Sharing out the kinetic energy in BeHe₂H₂⁹⁺ as a piece of the body-centred cubic lattice

Nuclei 1–5, of charges 1, 1, 4, 2, 2, are fixed at (0,0,2), (1,1,1), (2,2,0), (2,2,2) and (3,3,3), in units of 0.5/√3. An electron in ℝ³, at distances r₁, …, r₅ from them, has H = −½Δ − 1/r₁ − 1/r₂ − 4/r₃ − 2/r₄ − 2/r₅ in atomic units. How well do fragments of fewer than 5 nuclei bound its ground energy E from below?

Bounds are rounded outwards (lower ones down, upper ones up). Gaps, and the percentages of them closed, come from the printed bounds.

The point group is Cs, and no two sites are equivalent. The distances are
site | to 1 | to 2 | to 3 | to 4 | to 5
1 | 0 | 0.5 | 1 | 0.816 | 1.26
2 | 0.5 | 0 | 0.5 | 0.5 | 1
3 | 1 | 0.5 | 0 | 0.577 | 0.957
4 | 0.816 | 0.5 | 0.577 | 0 | 0.5
5 | 1.26 | 1 | 0.957 | 0.5 | 0

If H is an average of Hamiltonians with charges on fewer sites, E is at least the average of their ground energies, since H's ground state is a trial state for each of these fragments. Single atoms do best with charge 10 each and the weights 1/10, 1/10, 2/5, 1/5 and 1/5, which gives E ≥ −50. For more sites, a search with linear programs picks weights, and charges in steps of 0.5. Beyond pairs it skips some sets of sites, favouring the most spread out. Pairs are certified in spheroidal coordinates, larger fragments by Birman–Schwinger.

With nearest-neighbour pairs:
−½Δ − 7/r₁ − 1.5/r₂ (sites 0.5 apart) ≥ −27.53, weight 1/7
−½Δ − 1/r₂ − 7/r₃ (sites 0.5 apart) ≥ −26.51, weight 1/7
−½Δ − 1.5/r₂ − 7/r₃ ≥ −27.53, weight 3/7
−½Δ − 7/r₄ − 7/r₅ (sites 0.5 apart) ≥ −41.49, weight 2/7
The charges add up: (1/7)(7) = 1 on {1}; (1/7)(1.5) + (1/7)(1) + (3/7)(1.5) = 1 on {2}; (1/7)(7) + (3/7)(7) = 4 on {3}; (2/7)(7) = 2 on {4}; (2/7)(7) = 2 on {5}. So E ≥ −(1/7)(27.53) − (1/7)(26.51) − (3/7)(27.53) − (2/7)(41.49) ≥ −31.38.

With all pairs:
−½Δ − 5/r₁ − 5/r₃ (sites 1 apart) ≥ −18.12, weight 1/5
−½Δ − 5/r₂ − 5/r₅ (sites 1 apart) ≥ −18.12, weight 1/5
−½Δ − 5/r₃ − 5/r₄ (sites 0.577 apart) ≥ −23.20, weight 2/5
−½Δ − 5/r₃ − 5/r₅ (sites 0.957 apart) ≥ −18.43, weight 1/5
The charges add up: (1/5)(5) = 1 on {1}; (1/5)(5) = 1 on {2}; (1/5)(5) + (2/5)(5) + (1/5)(5) = 4 on {3}; (2/5)(5) = 2 on {4}; (1/5)(5) + (1/5)(5) = 2 on {5}. So E ≥ −(1/5)(18.12) − (1/5)(18.12) − (2/5)(23.20) − (1/5)(18.43) ≥ −20.22.

With triples:
−½Δ − 3/r₁ − 4/r₃ − 3/r₄ (sites 1, 0.816, 0.577 apart) ≥ −17.19, weight 1/3
−½Δ − 3/r₂ − 4/r₃ − 4.5/r₅ (sites 0.5, 1, 0.957 apart) ≥ −19.68, weight 1/3
−½Δ − 4/r₃ − 3/r₄ − 1.5/r₅ (sites 0.577, 0.957, 0.5 apart) ≥ −15.79, weight 1/3
The charges add up: (1/3)(3) = 1 on {1}; (1/3)(3) = 1 on {2}; (1/3)(4) + (1/3)(4) + (1/3)(4) = 4 on {3}; (1/3)(3) + (1/3)(3) = 2 on {4}; (1/3)(4.5) + (1/3)(1.5) = 2 on {5}. So E ≥ −(1/3)(17.19) − (1/3)(19.68) − (1/3)(15.79) ≥ −17.56.

With quadruples:
−½Δ − 3/r₁ − 4/r₃ − 2/r₄ − 2/r₅ (sites 1, 0.816, 1.26, 0.577, 0.957, 0.5 apart) ≥ −17.36, weight 1/3
−½Δ − 1.5/r₂ − 4/r₃ − 2/r₄ − 2/r₅ (sites 0.5, 0.5, 1, 0.577, 0.957, 0.5 apart) ≥ −17.22, weight 2/3
The charges add up: (1/3)(3) = 1 on {1}; (2/3)(1.5) = 1 on {2}; (1/3)(4) + (2/3)(4) = 4 on {3}; (1/3)(2) + (2/3)(2) = 2 on {4}; (1/3)(2) + (2/3)(2) = 2 on {5}. So E ≥ −(1/3)(17.36) − (2/3)(17.22) ≥ −17.27.

All 5 nuclei together, with 10 Sturmian shells each, give −17.242 ≤ E ≤ −17.155 in 2.7 s. Gaps are measured from −17.155.
fragments | site sets tried | lower | gap/(−E) | previous gap closed | added time
atoms | 5 | −50 | 191% | – | –
nearest-neighbour pairs | 4 | −31.38 | 83% | 57% | 1.0 s
all pairs | 10 | −20.22 | 18% | 78% | 0.4 s
triples | 7 | −17.56 | 2.4% | 87% | 15 s
quadruples | 4 | −17.27 | 0.67% | 72% | 33 s
About 24% of the last gap is slack in the fragments' own floors, judging by uncertified energies.

By weight, the chosen pairs are 0.822 apart, against 0.761 over all 10 pairs. Searching again without one pair takes −20.22 to −23.45 for {3,5}, −23.21 for {3,4}, −20.93 for {1,3} and −20.61 for {2,5}. The pair bound lets each fragment choose its own state, with these uncertified moments:
state | ⟨−½Δ⟩ | ⟨1/r⟩ at 1 | ⟨1/r⟩ at 2 | ⟨1/r⟩ at 3 | ⟨1/r⟩ at 4 | ⟨1/r⟩ at 5
{1,3}, charges 5, 5 | 11.0 | 2.91 | – | 2.91 | – | –
{2,5}, charges 5, 5 | 11.0 | – | 2.91 | – | – | 2.91
{3,4}, charges 5, 5 | 12.1 | – | – | 3.53 | 3.53 | –
{3,5}, charges 5, 5 | 11.0 | – | – | 2.94 | – | 2.94
all 5 | 7.8 | 1.12 | 2.20 | 3.66 | 2.28 | 1.27
On average they pay 11.4 of kinetic energy for 31.6 of attraction, where the real state pays 7.8 for 25.0.